Three lower bounds compared for a well between two plateaus

(a) A particle on the line has H = −d²/dx² + V with V = 36 tanh⁴x − tanh²x − (1/2) tanh x (ħ²/2m = 1). E₀ is its lowest energy. Bound E₀ by a solvable potential, by a factorization and by Temple's inequality.
(b) As in (a), with V = 36 tanh⁴x − tanh²x − tanh x.

Bounds are rounded outwards (lower ones down, upper ones up), and energy variances are rounded up. Gaps, percentages and ratios of misses come from the rounded numbers as printed.

(a) Put t = tanh x ∈ (−1, 1), so that t′ = 1 − t² and V = 36t⁴ − t² − t/2, which tends to 71/2 on the left and 69/2 on the right.

The Rosen–Morse potential V₀ = 35t²/4 − 5t/8 has levels eₙ = 35/4 − (5/2 − n)² − (25/256)/(5/2 − n)² while 5/2 − n > √5/4, and a continuum from 65/8. Since
  V − V₀ + 3/4 = 36t⁴ − 39t²/4 + t/8 + 3/4 = (t + 3/8)²[36(t − 3/8)² + 17/72] + (5/36)(t − 3/16)² ≥ 0
min–max gives E₀ ≥ 159/64 − 3/4 = 111/64.

For real W(x), integrating ‖ψ′ + Wψ‖² by parts gives H = A†A + U, with A = d/dx + W and U = V + W′ − W². As A†A ≥ 0, E₀ ≥ inf U, and a number lies under U if the difference can be written with no negative term. With W = bt³ + at, U = −b²t⁶ + (−2ab − 3b + 36)t⁴ + (−a² − a + 3b − 1)t² − t/2 + a, and inf U is largest near a = 2.62 and b = 3.04. For W = 3t³ + 5t/2,
  W′ = −9t⁴ + 13t²/2 + 5/2 and W² = 9t⁶ + 15t⁴ + 25t²/4
  U = −9t⁶ + 12t⁴ − 3t²/4 − t/2 + 5/2
  U − 7/3 = −9t⁶ + 12t⁴ − 3t²/4 − t/2 + 1/6 = (t − 1/3)²[(t + 1/3)²[9(t + 1)(1 − t) + 1] + 23/204] + (25/17)(t − 13/90)² ≥ 0
so E₀ ≥ 7/3 > 2.333.

Let E₁ be the bottom of the rest of the spectrum. The Rosen–Morse potential V₀ = 20t² has levels eₙ = 20 − (4 − n)² while 4 − n > 0, and a continuum from 20. Since
  V − V₀ + 27/8 = 36t⁴ − 21t² − t/2 + 27/8 = 36(t² − 3/10)² + (3/5)(t − 5/12)² + 37/1200 ≥ 0
min–max gives E₁ ≥ 11 − 27/8 = 61/8. If E₁ ≥ ρ, then (H − E₀)(H − ρ) ≥ 0, so a state of mean energy η < ρ and variance σ² gives Temple's bounds η − σ²/(ρ − η) ≤ E₀ ≤ η.

For ψ = φ = (sech x)^(7/2), (H − 7/2)ψ = (36t⁴ − 67t²/4 − t/2)φ. Averaging over the normalized φ², (n + 7)⟨tⁿ⁺¹⟩ = n⟨tⁿ⁻¹⟩, so ⟨t⟩ = 0, ⟨t²⟩ = 1/8, ⟨t³⟩ = 0, ⟨t⁴⟩ = 3/80, ⟨t⁵⟩ = 0, ⟨t⁶⟩ = 1/64 and ⟨t⁸⟩ = 1/128. Then
  (ψ, (H − 7/2)ψ) = ⟨36t⁴ − 67t²/4 − t/2⟩ = 27/20 − 67/32 = −119/160
  ‖(H − 7/2)ψ‖² = ⟨1296t⁸ − 1206t⁶ − 36t⁵ + 4489t⁴/16 + 67t³/4 + t²/4⟩ = 81/8 − 603/32 + 13467/1280 + 1/32 = 2347/1280
so η = 7/2 − 119/160 = 441/160 and σ² = 2347/1280 − (119/160)² < 1.29. Thus E₀ ≥ 441/160 − 1.29/(61/8 − 441/160) = 62103/24928 > 2.491.

So 2.491 ≤ E₀ ≤ 2.757, a gap of 9.5% of the zero-point energy (2.79). Numerically (uncertified) E₀ ≈ 2.7035. On the same scale the lower bounds 1.734, 2.333 and 2.491 miss it by 35%, 13% and 7.6%, and the upper by 1.9%. Here Temple's inequality comes 0.3705/0.2125 ≈ 1.7 times closer than the factorization.

(b) Put t = tanh x ∈ (−1, 1), so that t′ = 1 − t² and V = 36t⁴ − t² − t, which tends to 36 on the left and 34 on the right.

The Rosen–Morse potential V₀ = 12t² − t has levels eₙ = 12 − (3 − n)² − (1/4)/(3 − n)² while 3 − n > √2/2, and a continuum from 11. Since
  V − V₀ + 6/5 = 36t⁴ − 13t² + 6/5 = 36(t² − 13/72)² + 19/720 ≥ 0
min–max gives E₀ ≥ 107/36 − 6/5 = 319/180.

With W = kt³ + bt + a, U = −k²t⁶ + (−2bk − 3k + 36)t⁴ − 2akt³ + (−b² − b + 3k − 1)t² − (2ab + 1)t + b − a², and inf U is largest near a = −0.163, b = 2.71 and k = 2.91. For W = 72t³/25 + 68t/25 − 4/25,
  W′ = −216t⁴/25 + 148t²/25 + 68/25 and W² = 5184t⁶/625 + 9792t⁴/625 − 576t³/625 + 4624t²/625 − 544t/625 + 16/625
  U = −5184t⁶/625 + 7308t⁴/625 + 576t³/625 − 1549t²/625 − 81t/625 + 1684/625
  U − 38/15 = (t − 1/3)²[(t + 3/8)²[(t + 1)(5616/625 − 5184t/625) + 9207/66875] + (30276/66875)(t + 281/464)²] + (363/5000)(t + 1/33)² ≥ 0
so E₀ ≥ 38/15 > 2.533.

The Rosen–Morse potential V₀ = 20t² − 4t/3 has levels eₙ = 20 − (4 − n)² − (4/9)/(4 − n)² while 4 − n > √6/3, and a continuum from 56/3. Since
  V − V₀ + 10/3 = 36t⁴ − 21t² + t/3 + 10/3 = 36(t² − 3/10)² + (3/5)(t + 5/18)² + 127/2700 ≥ 0
min–max gives E₁ ≥ 887/81 − 10/3 = 617/81 > 15/2.

For ψ = φ = sech⁴x, (H − 4)ψ = (36t⁴ − 21t² − t)φ. Averaging over the normalized φ², (n + 8)⟨tⁿ⁺¹⟩ = n⟨tⁿ⁻¹⟩, so ⟨t⟩ = 0, ⟨t²⟩ = 1/9, ⟨t³⟩ = 0, ⟨t⁴⟩ = 1/33, ⟨t⁵⟩ = 0, ⟨t⁶⟩ = 5/429 and ⟨t⁸⟩ = 7/1287. Then
  (ψ, (H − 4)ψ) = ⟨36t⁴ − 21t² − t⟩ = 12/11 − 7/3 = −41/33
  ‖(H − 4)ψ‖² = ⟨1296t⁸ − 1512t⁶ − 72t⁵ + 441t⁴ + 42t³ + t²⟩ = 1008/143 − 2520/143 + 147/11 + 1/9 = 3734/1287
so η = 4 − 41/33 = 91/33 and σ² = 3734/1287 − (41/33)² = 6407/4719. Thus E₀ ≥ 91/33 − (6407/4719)/(15/2 − 91/33) = 30167/12207 > 2.471.

So 2.533 ≤ E₀ ≤ 2.758, a gap of 7.8% of the zero-point energy (2.87). Numerically (uncertified) E₀ ≈ 2.6896. On the same scale the lower bounds 1.772, 2.533 and 2.471 miss it by 32%, 5.5% and 7.6%, and the upper by 2.4%. Here the factorization comes 0.2186/0.1566 ≈ 1.4 times closer than Temple's inequality.